The first electron miniband of a CdZnSe/ZnSe superlattice with six layers in 19.5 nm

At zero in-plane momentum, an electron's envelope u(z) has H = −(d/dz) p (d/dz) + V, with p = (38.1/m) meV nm² for a relative mass m. These model layers repeat without end:

layer | material | d (nm) | V (meV) | m
1 | ZnSe | 0.8 | 250 | 0.16
2 | Cd0.3Zn0.7Se | 6 | 0 | 0.14
3 | ZnSe | 1.2 | 250 | 0.16
4 | Cd0.3Zn0.7Se | 6 | 0 | 0.14
5 | ZnSe | 1.5 | 250 | 0.16
6 | Cd0.3Zn0.7Se | 4 | 0 | 0.14

Enclose miniband 1 for all Bloch vectors, in meV.

All bounds are rounded outwards (lower ones down, upper ones up). Widths, gaps and percentages come from the printed bounds.

A free (Neumann) cut lets u jump, so it can only lower the levels. A hard (Dirichlet) one forces u = 0, and can only raise them. Neither leaves any dependence on the Bloch vector. Cutting all six interfaces leaves boxes with levels V + p(jπ/d)², from j = 0 if free and j = 1 if hard. Here p ≈ 238.13, 272, 238.13, 272, 238.13, 272 and pπ²/d² ≈ 3672, 74.6, 1632, 74.6, 1045, 168. Rounded outwards, the free levels start 0, 0 and the hard ones 75, 75.

Cutting through the middles of layers 1, 3 and 5 leaves three wells.

between layers | lowest free levels ≥ | lowest hard levels ≤
1 and 3 | 24.3, 112.3 | 54.2
3 and 5 | 28.7 | 50.0, 200.3
5 and 1 | 41.0 | 101.3

Sorted, these put miniband 1 in [24.3, 50.0] and miniband 2 above 28.7, which doesn't separate them.

Each level is certified by a count. A layer's solution with end values u and w gives ⟨H − E⟩ = a(u² + w²) − 2buw, where q = √(|E − V|/p), a = pq cot qd and b = pq/sin qd (hyperbolic if E < V). Adding these forms gives an exact Schur complement, a cyclic matrix in which neighbouring interfaces couple by −b (the last by +b if u is antiperiodic). So the levels below E number Σ ⌊qd/π⌋, over layers with E > V, plus that matrix's negative pivots (Wittrick–Williams).

By Floquet theory the bottom of miniband 1 is the first periodic level. At E = 28.6, with p and q unrounded in the later columns:

layer | E − V | q | qd | a | b
1 | −221.4 | 0.9642 | 0.771 | 354.48 | 270.06
2 | 28.6 | 0.3242 | 1.945 | −34.65 | 94.78
3 | −221.4 | 0.9642 | 1.157 | 279.98 | 160.22
4 | 28.6 | 0.3242 | 1.945 | −34.65 | 94.78
5 | −221.4 | 0.9642 | 1.446 | 256.56 | 114.46
6 | 28.6 | 0.3242 | 1.297 | 24.80 | 91.64

From the interface before layer 1, the diagonal is 379.28, 319.83, 245.33, 245.33, 221.91, 281.36 and the corner entry −91.64. These rounded entries have pivots 379, 128, 175, 98.6, 131, 3.4, of the same signs as the exact ones, so the count is 0 + 0 = 0 and the bottom is above 28.6.

The top of miniband 1 is the first antiperiodic level. At E = 31.1:

layer | E − V | q | qd | a | b
1 | −218.9 | 0.9588 | 0.767 | 353.861 | 270.356
2 | 31.1 | 0.3381 | 2.028 | −45.295 | 102.544
3 | −218.9 | 0.9588 | 1.151 | 279.131 | 160.588
4 | 31.1 | 0.3381 | 2.028 | −45.295 | 102.544
5 | −218.9 | 0.9588 | 1.438 | 255.572 | 114.855
6 | 31.1 | 0.3381 | 1.352 | 20.437 | 94.241

From the interface before layer 1, the diagonal is 374.298, 308.566, 233.836, 233.836, 210.277, 276.009 and the corner entry 94.241. These rounded entries have pivots 374, 113, 141, 51.0, 3.9, −88.4, of the same signs as the exact ones, so the count is 0 + 1 = 1 and the top is below 31.1.

Bisecting on the same count gives the levels for each choice of cut:

cut at | bottom ≥ | top ≤ | excess over the last row's width | time
every interface | 0 | 75 | 2961% | –
every barrier | 24.3 | 50.0 | 949% | 0.1 s
middle of layer 1 only | 26.37 | 33.93 | 209% | 45 ms on average
middle of layer 2 only | 28.60 | 36.36 | 217% | –
middle of layer 3 only | 28.27 | 36.31 | 228% | –
middle of layer 4 only | 27.99 | 32.77 | 95% | –
middle of layer 5 only | 28.43 | 31.17 | 12% | –
middle of layer 6 only | 27.73 | 31.85 | 68% | –
no cut | 28.63 | 31.08 | – | 36 ms

The free cut in layer 1 loses about 2.3 at the bottom. Adding γu² just after it and subtracting γu² just before it changes nothing in the uncut crystal, but makes the bound 27.89 at γ = 26, 28.63 at γ = 53 and 14.05 at γ = 110 meV nm. These γ are chosen from the uncut crystal's edge state, as about half, once and twice its p(du/dz)/u ≈ 52.9 there.

With no cut, the bottom is also at most 28.64 and the top at least 31.07, so the width lies in [2.43, 2.45]. Miniband 2 starts in [37.70, 37.71], so the gap above lies in [6.62, 6.64].